Two electrons in a prolate quantum dot

Two electrons in a trap with frequencies 1.5, 1.5 and 1 have the relative Hamiltonian H = p² + ¼[2.25(x² + y²) + z²] + λ/r on ℝ³, in oscillator units, with λ = 14. E₁ ≤ E₂ ≤ … are its singlet levels that are odd in z, with angular momentum 3 about that axis.

Bounds, including ρ, are rounded outwards (lower ones down, upper ones up). Gaps come from the printed numbers.

At λ = 0, the levels (i + ½) + 1.5(j + 1), with i odd and j = 3, 5, …, begin with 7.5 at (1, 3), 9.5 at (3, 3), 10.5 at (1, 5), 11.5 at (5, 3), 12.5 at (3, 5), 13.5 at (1, 7), 13.5 at (7, 3), 14.5 at (5, 5), 15.5 at (3, 7), 15.5 at (9, 3) and 16.5 at (1, 9). The tangent 14/r ≥ 21/3.44 − 7r²/3.44³ takes 0.6878 off each squared trap frequency, leaving modes 0.5587 and 1.2499. So E₁ ≥ 11.942 from 6.1047 + 1.5 × 0.5587 + 4 × 1.2499 and E₂ ≥ 13.059 from 6.1047 + 3.5 × 0.5587 + 4 × 1.2499.

Trial functions are rᵏ Y(l, m = 3) exp(−0.3r²), with θ the angle from the z axis and |l| ≤ k ≤ D. H sends rᵏ to [l(l + 1) − k(k + 1)]rᵏ⁻² + λrᵏ⁻¹ + (1.2k + 1.8)rᵏ + (0.2025 − 0.3125 cos²θ)rᵏ⁺², and between l = 4, 6 and 8, cos²θ has diagonal 3/11, 13/33, 25/57 and couplings √(48/1573) and √(88/1989).

Levels rise with λ, and if Eₙ₊₁ ≥ ρ, a state with mean η < ρ and variance σ² proves Eₙ ≥ η − σ²/(ρ − η). So start from E₁₁ ≥ 16.5, and raise λ while the Ritz value of E₁₀ (D = 28) stays under that.
λ | Ritz values just below η | η − σ²/(ρ − η) | from here on
3.25 | 14.35, 14.54, 15.36, 16.29 | 16.3992 − (6.7×10⁻¹¹)/(16.5 − 16.3992) | E₁₀ ≥ 16.399
3.5 | 13.52, 14.41, 14.62, 15.43 | 16.3538 − (2.6×10⁻⁹)/(16.399 − 16.3538) | E₉ ≥ 16.353
6.75 | 13.37, 14.44, 15.24, 15.62 | 16.2686 − (5.9×10⁻¹¹)/(16.353 − 16.2686) | E₈ ≥ 16.268
8.75 | 13.38, 13.91, 15.00, 15.74 | 16.2247 − (1.5×10⁻¹²)/(16.268 − 16.2247) | E₇ ≥ 16.224
10.5 | 12.66, 13.92, 14.38, 15.48 | 16.1725 − (1.4×10⁻¹⁰)/(16.224 − 16.1725) | E₆ ≥ 16.172
12.75 | 11.85, 13.30, 14.59, 14.97 | 16.0854 − (1.6×10⁻¹²)/(16.172 − 16.0854) | E₅ ≥ 16.085
14 | 12.23, 13.65, 14.96 | 15.3009 − (2.5×10⁻¹²)/(16.085 − 15.3009) | E₄ ≥ 15.3

At λ = 14, take ρ = 15.3. On the lowest three Ritz vectors, each negative eigenvalue μ of H − ρ against (H − ρ)² gives one of Lehmann's lower bounds ρ + 1/μ, from E₃ down. E₁'s gap is relative to its Coulomb shift 4.73.
D | functions | E₃ | E₂ | E₁ | σ² for E₁ | gap | time
6 | 4 | [13.32, 15.26] | [12.19, 14.23] | [4.42, 12.29] | 0.16 | 166% | 10 ms
8 | 9 | [14.51, 15.02] | [13.55, 13.75] | [12.2308, 12.2393] | 0.023 | 0.18% | 9 ms
12 | 25 | [14.943, 14.962] | [13.6484, 13.6519] | [12.234487, 12.234523] | 0.00011 | 0.00076% | 10 ms
16 | 49 | [14.96075, 14.96089] | [13.651105, 13.651117] | [12.234511060, 12.234511115] | 1.7×10⁻⁷ | 1.2×10⁻⁶% | 30 ms
For E₁ alone, ρ = 13.059 would have served too. E₁'s trial state has weights 0.8403, 0.1471, 0.0119, 0.0006 in l = 4, 6, 8, 10, and under 0.0001 in each other l.